Ground state of a quantum tree with six Dirichlet ends

The wires are AB, BC, BD, CE, CF, EH, FG, HI, IJ, JK, KL, EO, FO, HO, IO, JO, KO of length 1. On each, the Hamiltonian is −d²/dx². At an end marked O, ψ = 0. At the vertices A to L, ψ is continuous and its outgoing slopes add up to zero. Bound the lowest level λ₁.

Bounds are rounded outwards (lower ones down, upper ones up), and the tabulated energies are rounded up. Gaps come from the printed bounds.

The total length is 17, and cutting AB, BC, BD, FG or KL would isolate a part from O, so rearrangement onto an interval with one free end gives λ₁ ≥ π²/1156 ≥ 0.00853.

The torsion function w solves −w″ = 1. Its vertex values, named after the vertices, obey Σ(own − neighbour's)/ℓ = Σℓ/2, summed over a vertex's wires, of lengths ℓ:

2A − 2B = 1
−2A + 6B − 2C − 2D = 3
−2B + 6C − 2E − 2F = 3
−2B + 2D = 1
−2C + 6E − 2H = 3
−2C + 6F − 2G = 3
−2F + 2G = 1
−2E + 6H − 2I = 3
−2H + 6I − 2J = 3
−2I + 6J − 2K = 3
−2J + 6K − 2L = 3
−2K + 2L = 1

So (A, B, C, D, E, F, G, H, I, J, K, L) = (3306, 3107, 2112, 3306, 1178, 1454, 1653, 825, 700, 678, 737, 936)/398.

wire | ℓ | w, with x from the first end | maximum | ∫w | ∫w²
AB | 1 | 1653/199 − x²/2 | 8.307 at A | 8.140 | 66.280
BC | 1 | 3107/398 − 2x − x²/2 | 7.807 at B | 6.640 | 44.610
BD | 1 | 3107/398 + x − x²/2 | 8.307 at D | 8.140 | 66.280
CE | 1 | 1056/199 − 735x/398 − x²/2 | 5.307 at C | 4.216 | 18.239
CF | 1 | 1056/199 − 459x/398 − x²/2 | 5.307 at C | 4.563 | 21.052
EH | 1 | 589/199 − 77x/199 − x²/2 | 2.960 at E | 2.600 | 6.825
FG | 1 | 727/199 + x − x²/2 | 4.153 at G | 3.987 | 15.915
HI | 1 | 825/398 + 37x/199 − x²/2 | 2.090 at x = 37/199 | 1.999 | 4.006
IJ | 1 | 350/199 + 177x/398 − x²/2 | 1.858 at x = 177/398 | 1.814 | 3.294
JK | 1 | 339/199 + 129x/199 − x²/2 | 1.914 at x = 129/199 | 1.861 | 3.466
KL | 1 | 737/398 + x − x²/2 | 2.352 at L | 2.185 | 4.797
EO | 1 | 589/199 − 979x/398 − x²/2 | 2.960 at E | 1.563 | 3.175
FO | 1 | 727/199 − 1255x/398 − x²/2 | 3.653 at F | 1.910 | 4.762
HO | 1 | 825/398 − 313x/199 − x²/2 | 2.073 at H | 1.120 | 1.613
IO | 1 | 350/199 − 501x/398 − x²/2 | 1.759 at I | 0.963 | 1.186
JO | 1 | 339/199 − 479x/398 − x²/2 | 1.704 at J | 0.935 | 1.118
KO | 1 | 737/398 − 269x/199 − x²/2 | 1.852 at K | 1.009 | 1.306

For a positive function, the least value of −w″/w is a lower bound (Barta), so λ₁ ≥ 1/max w ≥ 0.1203. As a trial state, w gives λ₁ ≤ ∫w/∫w² ≈ 53.65/267.9, at most 0.2003.

Grounding one more vertex (ψ = 0 there) gives a lowest level of at most λ₂. The new torsion function peaks at 2.870 for A, 67/29 for B, 3 for C, 2.870 for D, 19/3 for E, 6.049 for F, 7.229 for G, 54/7 for H, 73/9 for I, 387/47 for J, 8.276 for K and 8.292 for L. With B grounded it has A = 1/2, C = 47/29, D = 1/2, E = 45/29, F = 105/58, G = 67/29, H = 89/58, I = 45/29, J = 47/29, K = 105/58, L = 67/29 and peaks at G and at L, so Barta gives λ₂ ≥ 0.432.

With more digits, the energy of w is 53.645/267.92 ≈ 0.20023, and its variance is 17/267.92 − 0.20023² ≈ 0.02336. Temple's bound is 0.20023 − 0.02336/(0.432 − 0.20023), so λ₁ ≥ 0.0994, no better than Barta's 0.1203. Each further step solves −v″ = w and replaces w by v. The table gives its energy and variance, and Temple's bound both with λ₂ ≥ 0.432 and with λ₂ ≥ 0.619, which an exact count of levels proves.

step | upper | variance | lower, with 0.432 | with 0.619 | smaller gap/upper | time so far
1 | 0.20023 | 0.02336 | 0.0994 | 0.1444 | 28% | <1 ms
2 | 0.16725 | 0.00116 | 0.1628 | 0.1646 | 1.6% | 3 ms
3 | 0.16498 | 7.8×10⁻⁵ | 0.16468 | 0.16480 | 0.11% | 5 ms
4 | 0.1648205 | 5.3×10⁻⁶ | 0.164800 | 0.164808 | 0.0076% | 7 ms